Which solvable potential comes closest to the cubic soft-core Coulomb potential?

In the continuum in three dimensions, H = −½∇² + V(r) in atomic units, with V(r) = −1/(r³ + 8)^(1/3). With n radial nodes, bound the levels (n = 0, ℓ = 0), (n = 0, ℓ = 1), (n = 1, ℓ = 0) and (n = 2, ℓ = 0) by pointwise comparison with solvable potentials. Errors, in brackets, are relative to the binding energy.

Bounds are rounded outwards (lower ones down, upper ones up). Errors and the gap come from the printed numbers.

Let U be V plus the centrifugal term. If U − W ≥ c everywhere, min–max puts each level above c plus W's level, and U − W ≤ c puts it below. Each c is proved in interval arithmetic, for rounded parameters. Only some of the forms tried are listed. On each side the last is the best, leaving aside any that barely improves on a simpler one. Errors are measured from the middle of the node count's interval.

For n = 0, ℓ = 0, U = −1/(r³ + 8)^(1/3), and a validated node count gives −0.21930 < E < −0.21929.
- The Coulomb form, W = ½[s(s − 1)/r² − b/r], has the level ½[−b²/(2n + 2s)²]. With s = 1 and b = 0.918: W = −0.459/r and U − W ≥ −0.1686, tightest at r ≈ 2.2. Adding ½[−(0.918/2)²] ≈ −0.1053 gives E ≥ −0.274 (25%).
- The Pöschl–Teller form, W = ½[α²s(s − 1)/sinh²(αr) − α²b(b + 1) sech²(αr)], has the level ½[−α²(b − s − 2n)²] if b > s + 2n. With α = 0.33, s = 1 and b = 2.18: W = −0.37746918 sech²(0.33r) and U − W ≥ −0.14654, tightest at r ≈ 1.6 and 4.1. Adding ½[−(0.33·1.18)²] ≈ −0.07582 gives E ≥ −0.2224 (1.4%).
- From below, the search found no gain from moving s away from 1 in the Coulomb form.
- Kratzer, with s = 1.87 and b = 2.47: W = 0.81345/r² − 1.235/r and U − W ≤ 0.0188, tightest at r ≈ 1.7 and 5.5. Adding ½[−(2.47/3.74)²] ≈ −0.2181 gives E ≤ −0.199 (9.3%).
- Pöschl–Teller, with α = 0.24, s = 1 and b = 3.66: W = −0.49120128 sech²(0.24r) and U − W ≤ 0.0011, tightest at r ≈ 2.6 and ∞. Adding ½[−(0.24·2.66)²] ≈ −0.2038 gives E ≤ −0.202 (7.9%).
The gap is 9.3%. This is how far the two best curves lie from U:
r | 0.78 | 1.6 | 3 | 4.8 | 7.1
probability inside r | 2% | 14% | 51% | 85% | 98%
Pöschl–Teller, below | 0.0096 | 8×10⁻⁶ | 0.0018 | 0.0015 | 0.0204
Pöschl–Teller, above | 0.0172 | 0.0114 | 0.0025 | 0.0424 | 0.0800

For n = 0, ℓ = 1, U = −1/(r³ + 8)^(1/3) + 1/r², and a validated node count gives −0.10801 < E < −0.10800.
- Coulomb, with s = 2 and b = 1.79: W = 1/r² − 0.895/r and U − W ≥ −0.01719, tightest at r ≈ 4.5. Adding ½[−(1.79/4)²] ≈ −0.10013 gives E ≥ −0.1174 (8.7%).
- Pöschl–Teller, with α = 0.23, s = 1.73 and b = 2.68: W = 0.033403705/sinh²(0.23r) − 0.26086048 sech²(0.23r) and U − W ≥ −0.08866, tightest at r ≈ 2.5 and 6.8. Adding ½[−(0.23·0.95)²] ≈ −0.02387 gives E ≥ −0.1126 (4.3%).
- The oscillator form, W = ½[s(s − 1)/r² + b²r²], has the level ½[b(4n + 2s + 1)]. With s = 2 and b = 0.0594: W = 1/r² + 0.00176418r² and U − W ≤ −0.2269, tightest at r ≈ 6.5. Adding ½[0.0594·5] ≈ 0.1485 gives E ≤ −0.078 (28%).
- Pöschl–Teller, with α = 0.14, s = 2 and b = 5.04: W = 0.0196/sinh²(0.14r) − 0.29832768 sech²(0.14r) and U − W ≤ 0.0004, tightest at r ≈ 5.4 and ∞. Adding ½[−(0.14·3.04)²] ≈ −0.0906 gives E ≤ −0.090 (17%).
- Kratzer, with s = 2.47 and b = 2.47: W = 1.81545/r² − 1.235/r and U − W ≤ 0.0186, tightest at r ≈ 5.5. Adding ½[−(2.47/4.94)²] ≈ −0.12500 gives E ≤ −0.1064 (1.5%).

For n = 1, ℓ = 0, U = −1/(r³ + 8)^(1/3), and a validated node count gives −0.08217 < E < −0.08216.
- Coulomb, with s = 1 and b = 1.78: W = −0.89/r and U − W ≥ −0.01831, tightest at r ≈ 4.4. Adding ½[−(1.78/4)²] ≈ −0.09901 gives E ≥ −0.1174 (43%).
- Pöschl–Teller, with α = 0.22, s = 0.94 and b = 3.57: W = −0.00136488/sinh²(0.22r) − 0.39482058 sech²(0.22r) and U − W ≥ −0.08162, tightest at r ≈ 1.2 and 9.1. Adding ½[−(0.22·0.63)²] ≈ −0.00960 gives E ≥ −0.0913 (11%).
- Oscillator, with s = 1 and b = 0.0233: W = 0.000271445r² and U − W ≤ −0.12224, tightest at r ≈ 12. Adding ½[0.0233·7] ≈ 0.08155 gives E ≤ −0.0406 (51%).
- Pöschl–Teller, with α = 0.09, s = 1 and b = 6.55: W = −0.200282625 sech²(0.09r) and U − W ≤ 0.00008, tightest at r ≈ 8.5 and ∞. Adding ½[−(0.09·3.55)²] ≈ −0.05104 gives E ≤ −0.0509 (38%).
- Kratzer, with s = 1.76 and b = 2.24: W = 0.6688/r² − 1.12/r and U − W ≤ 0.0056, tightest at r ≈ 1.4 and 10. Adding ½[−(2.24/5.52)²] ≈ −0.08234 gives E ≤ −0.0767 (6.7%).

For n = 2, ℓ = 0, U = −1/(r³ + 8)^(1/3), and a validated node count gives −0.04187 < E < −0.04186.
- Coulomb, with s = 1 and b = 1.97: W = −0.985/r and U − W ≥ −0.00127, tightest at r ≈ 8.9. Adding ½[−(1.97/6)²] ≈ −0.05390 gives E ≥ −0.0552 (32%).
- Pöschl–Teller, with α = 0.15, s = 0.85 and b = 5.4: W = −0.001434375/sinh²(0.15r) − 0.3888 sech²(0.15r) and U − W ≥ −0.04985, tightest at r ≈ 1.3 and 16. Adding ½[−(0.15·0.55)²] ≈ −0.00340 gives E ≥ −0.0533 (27%).
- Oscillator, with s = 1 and b = 0.00596: W = 0.0000177608r² and U − W ≤ −0.0493, tightest at r ≈ 30. Adding ½[0.00596·11] ≈ 0.03278 gives E ≤ −0.0165 (61%).
- Pöschl–Teller, with α = 0.037, s = 1 and b = 10.5: W = −0.082653375 sech²(0.037r) and U − W ≤ 0.00003, tightest at r ≈ 21 and ∞. Adding ½[−(0.037·5.5)²] ≈ −0.02071 gives E ≤ −0.0206 (51%).
- Kratzer, with s = 1.72 and b = 2.15: W = 0.6192/r² − 1.075/r and U − W ≤ 0.00231, tightest at r ≈ 16. Adding ½[−(2.15/7.44)²] ≈ −0.04175 gives E ≤ −0.0394 (5.9%).

By these comparisons, the step from (n = 0, ℓ = 1) up to (n = 1, ℓ = 0) is between 0.015 and 0.036, which proves their order.